Hydrogen in a lens-shaped cavity and an electric field

Hard paraboloids keep an electron to r + z < 2 and r − z < 3, with H = −½∇² − 1/r + z, in atomic units. Enclose E, the lowest level with L_z = 0, in the 3D continuum.

Bounds are rounded outwards (lower ones down, upper ones up), as are the least and greatest ratios before they are added. Gaps come from the printed numbers.

The cavity runs from z = −1.5 to 1, so the free atom gives E ≥ −0.5 − 1.5.

With ξ = r + z, η = r − z and ψ = f(ξ)g(η), r(H − ε)ψ/ψ = α(ξ) + β(η) − 1, where
  αf = −ξf″ − f′ + (0.25ξ² − ½εξ)f,
  βg = −ηg″ − g′ + (−0.25η² − ½εη)g.
For positive f and g that vanish at the wall, min α + min β ≥ 1 proves E ≥ ε, and max α + max β ≤ 1 proves E ≤ ε, since (H − ε)ψ/ψ then has one sign (Barta). Put ξ = 2t in f and η = 3t in g, with derivatives in t from now on. When a quotient's numerator and denominator are expanded in t^j(1 − t)^(n − j), it is a weighted mean of the ratios of their coefficients.

At ε = 0:
  αf = −½t f″ − 0.5f′ + t² f, and a finite α needs f″(1) = −f′(1),
  f = (1 − t)(18 − 10t + t² + t³) = 18 − 28t + 11t² − t⁴,
  α = (14 − 8t + 10t² − 10t³ + t⁴ + t⁵)/(18 − 10t + t² + t³),
  with ratios 14/18 ≈ 0.778, 62/80 ≈ 0.775, 118/141 ≈ 0.837, 112/124 ≈ 0.903, 49/55 ≈ 0.891, 8/10 ≈ 0.800.
  12βg = −4t g″ − 4g′ − 27t² g, and a finite β needs g″(1) = −g′(1),
  g = (1 − t)(11 + 3t + 2t² − t³ − 5t⁴ + 2t⁵) = 11 − 8t − t² − 3t³ − 4t⁴ + 7t⁵ − 2t⁶,
  β = (32 + 48t − 141t² + 331t³ − 342t⁴ + 27t⁵ + 135t⁶ − 54t⁷)/[12(11 + 3t + 2t² − t³ − 5t⁴ + 2t⁵)],
  with ratios 32/132 ≈ 0.242, 272/960 ≈ 0.283, 819/3012 ≈ 0.272, 1466/5268 ≈ 0.278, 1652/5472 ≈ 0.302, 969/3324 ≈ 0.292, 294/1080 ≈ 0.272, 36/144 ≈ 0.250.
Since 0.77 + 0.24 > 1, E ≥ 0.

At ε = 0.2:
  αf = −½t f″ − 0.5f′ − (0.2t − t²)f,
  f = (1 − t)(25 − 13t − t² + 4t³ − t⁴) = 25 − 38t + 12t² + 5t³ − 5t⁴ + t⁵,
  α = (19 − 10t + 0.1t² − 0.3t³ − 1.8t⁴ + 4.2t⁵ − t⁶)/(25 − 13t − t² + 4t³ − t⁴),
  with ratios 19/25 ≈ 0.76000, 104/137 ≈ 0.75912, 235.1/309 ≈ 0.76084, 280.1/370 ≈ 0.75703, 182.9/250 ≈ 0.73160, 64.1/91 ≈ 0.70440, 10.2/14 ≈ 0.72857.
  3βg = −t g″ − g′ − (0.9t + 6.75t²)g,
  g = (1 − t)(7 + 2t + 4t² − 6t³ + t⁴) = 7 − 5t + 2t² − 10t³ + 7t⁴ − t⁵,
  β = (5 − 9.3t + 37.95t² − 42.1t³ − 21.6t⁴ + 39.6t⁵ − 6.75t⁶)/[3(7 + 2t + 4t² − 6t³ + t⁴)],
  with ratios 5/21 ≈ 0.23810, 20.7/132 ≈ 0.15682, 66.45/357 ≈ 0.18613, 116.7/510 ≈ 0.22882, 61.8/396 ≈ 0.15606, 5.4/156 ≈ 0.03462, 2.8/24 ≈ 0.11667.
Since 0.7609 + 0.2381 < 1, E ≤ 0.2.

Polynomials fitted to flatten α and β do better, and are checked exactly. Numerical solutions guide the fits and each ε. The ranges are taken at ε ≈ E, and gaps are relative to the rise 0.614 above the free level. Degree 2 gave no enclosure.
degree | range of α | range of β | lower | upper | relative gap | seconds
3 | 0.092 | 0.74 | −0.9 | 0.7 | 2.6 | 0.1
4 | 0.032 | 0.11 | 0.01 | 0.27 | 0.42 | 0.1
6 | 1.5e-4 | 0.0038 | 0.1109 | 0.1175 | 0.011 | 0.1
8 | 4.5e-6 | 1.1e-4 | 0.11425 | 0.11445 | 3.3e-4 | 0.1
11 | 1.8e-9 | 1.6e-7 | 0.11435429 | 0.11435456 | 4.4e-7 | 0.2
α and β approach the separation constants 0.7750 and 0.2250 (uncertified).

Varying the limit on r + z:
limit on r + z | lower | upper
1.4 | 0.59189 | 0.59190
1.8 | 0.22780 | 0.22781
2 | 0.11435 | 0.11436
2.8 | −0.11256 | −0.11255